Completing the square for a Morse-like well

(a) A particle on the line has H = −d²/dx² + V with V = 2e^(−3x) − 2e^(−2x) − 4e^(−x) (ħ²/2m = 1). E₀ is its lowest energy. Bound E₀ from below by factorizing H, and from above by a trial state.
(b) As in (a), with V = 2e^(−3x) − 2e^(−2x) − 10e^(−x).
(c) As in (a), with V = 2e^(−3x) − 2e^(−2x) − 16e^(−x).

Bounds are rounded outwards (lower ones down, upper ones up). Gaps, and the percentages by which bounds miss, come from the rounded numbers as printed.

(a) Put y = e^(−x) > 0, so that y′ = −y and V = 2y³ − 2y² − 4y.

For real W(x), integrating ‖ψ′ + Wψ‖² by parts gives H = A†A + U, with A = d/dx + W and U = V + W′ − W². As A†A ≥ 0, E₀ ≥ inf U, and a number lies under U if the difference can be written with no negative term.

With W = ay, U = 2y³ − (a² + 2)y² − (a + 4)y, and inf U is largest near a = −0.411. For W = −y/2,
  W′ = y/2 and W² = y²/4
  U = 2y³ − 9y²/4 − 7y/2
  U + 4 = 2y³ − 9y²/4 − 7y/2 + 4 = (y − 5/4)²(2y + 7/4) + (y − 9/8)² ≥ 0
so E₀ ≥ −4.

With W = by + a, U = 2y³ − (b² + 2)y² − (2ab + b + 4)y − a², and inf U is largest near a = 1.56 and b = −1.69. For W = 3/2 − 5y/3,
  W′ = 5y/3 and W² = 25y²/9 − 5y + 9/4
  U = 2y³ − 43y²/9 + 8y/3 − 9/4
  U + 5/2 = 2y³ − 43y²/9 + 8y/3 + 1/4 = (y − 5/4)²(2y + 1/8) + (7/72)(y − 3/4)² ≥ 0
so E₀ ≥ −5/2 = −2.5.

Upper bound. The mean energy of any trial state is at least E₀. Take ψ = φ = y² e^(−7y/3), so that ψ′/φ = 7y/3 − 2. Averaging over the normalized φ², ⟨yⁿ⁺¹⟩/⟨yⁿ⟩ = 3(n + 4)/14, so ⟨y⟩ = 6/7, ⟨y²⟩ = 45/49 and ⟨y³⟩ = 405/343. Then
  kinetic = ⟨49y²/9 − 28y/3 + 4⟩ = 5 − 8 + 4 = 1
  potential = ⟨2y³ − 2y² − 4y⟩ = 810/343 − 90/49 − 24/7 = −996/343
and E₀ ≤ 1 − 996/343 = −653/343 < −1.903.

So −2.500 ≤ E₀ ≤ −1.903, a gap of 31% of the binding energy. Numerically (uncertified) E₀ ≈ −1.9250. On the same scale the lower bounds −4.000 and −2.500 miss it by 108% and 30%, and the upper by 1.1%. In the numerical state, and for the last W, ⟨A†A⟩ makes up 12% of E₀ + 5/2 and ⟨U + 5/2⟩ the other 88%.

(b) Put y = e^(−x) > 0, so that y′ = −y and V = 2y³ − 2y² − 10y.

With W = ay, U = 2y³ − (a² + 2)y² − (a + 10)y, and inf U is largest near a = −0.300. For W = −y/2,
  W′ = y/2 and W² = y²/4
  U = 2y³ − 9y²/4 − 19y/2
  U + 77/6 = 2y³ − 9y²/4 − 19y/2 + 77/6 = (y − 5/3)²(2y + 17/12) + 3(y − 31/18)² ≥ 0
so E₀ ≥ −77/6 > −12.834.

With W = by + a, U = 2y³ − (b² + 2)y² − (2ab + b + 10)y − a², and inf U is largest near a = 3.10 and b = −2.16. For W = 3 − 13y/6,
  W′ = 13y/6 and W² = 169y²/36 − 13y + 9
  U = 2y³ − 241y²/36 + 31y/6 − 9
  U + 49/5 = 2y³ − 241y²/36 + 31y/6 + 4/5 = 2y(y − 7/4)² + (11/36)(y − 69/44)² + 171/3520 ≥ 0
so E₀ ≥ −49/5 = −9.8.

Upper bound. Take ψ = φ = y^(11/3) e^(−8y/3), so that ψ′/φ = 8y/3 − 11/3. Averaging over the normalized φ², ⟨yⁿ⁺¹⟩/⟨yⁿ⟩ = (3n + 22)/16, so ⟨y⟩ = 11/8, ⟨y²⟩ = 275/128 and ⟨y³⟩ = 1925/512. Then
  kinetic = ⟨64y²/9 − 176y/9 + 121/9⟩ = 275/18 − 242/9 + 121/9 = 11/6
  potential = ⟨2y³ − 2y² − 10y⟩ = 1925/256 − 275/64 − 55/4 = −2695/256
and E₀ ≤ 11/6 − 2695/256 = −6677/768 < −8.694.

So −9.800 ≤ E₀ ≤ −8.694, a gap of 26% of the zero-point energy (4.25). Numerically (uncertified) E₀ ≈ −8.7143. On the same scale the lower bounds −12.834 and −9.800 miss it by 97% and 26%, and the upper by 0.48%. In the numerical state, and for the last W, ⟨A†A⟩ makes up 9% of E₀ + 49/5 and ⟨U + 49/5⟩ the other 91%.

(c) Put y = e^(−x) > 0, so that y′ = −y and V = 2y³ − 2y² − 16y.

With W = ay, U = 2y³ − (a² + 2)y² − (a + 16)y, and inf U is largest near a = −0.250. For W = −y/2,
  W′ = y/2 and W² = y²/4
  U = 2y³ − 9y²/4 − 31y/2
  U + 193/8 = 2y³ − 9y²/4 − 31y/2 + 193/8 = (y − 2)²(2y + 21/4) + (1/2)(y − 5/2)² ≥ 0
so E₀ ≥ −193/8 = −24.125.

With W = by + a, U = 2y³ − (b² + 2)y² − (2ab + b + 16)y − a², and inf U is largest near a = 4.40 and b = −2.45. For W = 13/3 − 7y/3,
  W′ = 7y/3 and W² = 49y²/9 − 182y/9 + 169/9
  U = 2y³ − 67y²/9 + 59y/9 − 169/9
  U + 39/2 = 2y³ − 67y²/9 + 59y/9 + 13/18 = 2y(y − 19/10)² + (7/45)(y − 299/140)² + 533/42000 ≥ 0
so E₀ ≥ −39/2 = −19.5.

Upper bound. Take ψ = φ = y^(21/4) e^(−3y), so that ψ′/φ = 3y − 21/4. Averaging over the normalized φ², ⟨yⁿ⁺¹⟩/⟨yⁿ⟩ = (2n + 21)/12, so ⟨y⟩ = 7/4, ⟨y²⟩ = 161/48 and ⟨y³⟩ = 4025/576. Then
  kinetic = ⟨9y² − 63y/2 + 441/16⟩ = 483/16 − 441/8 + 441/16 = 21/8
  potential = ⟨2y³ − 2y² − 16y⟩ = 4025/288 − 161/24 − 28 = −5971/288
and E₀ ≤ 21/8 − 5971/288 = −5215/288 < −18.107.

So −19.500 ≤ E₀ ≤ −18.107, a gap of 24% of the zero-point energy (5.87). Numerically (uncertified) E₀ ≈ −18.1296. On the same scale the lower bounds −24.125 and −19.500 miss it by 102% and 23%, and the upper by 0.39%. In the numerical state, and for the last W, ⟨A†A⟩ makes up 18% of E₀ + 39/2 and ⟨U + 39/2⟩ the other 82%.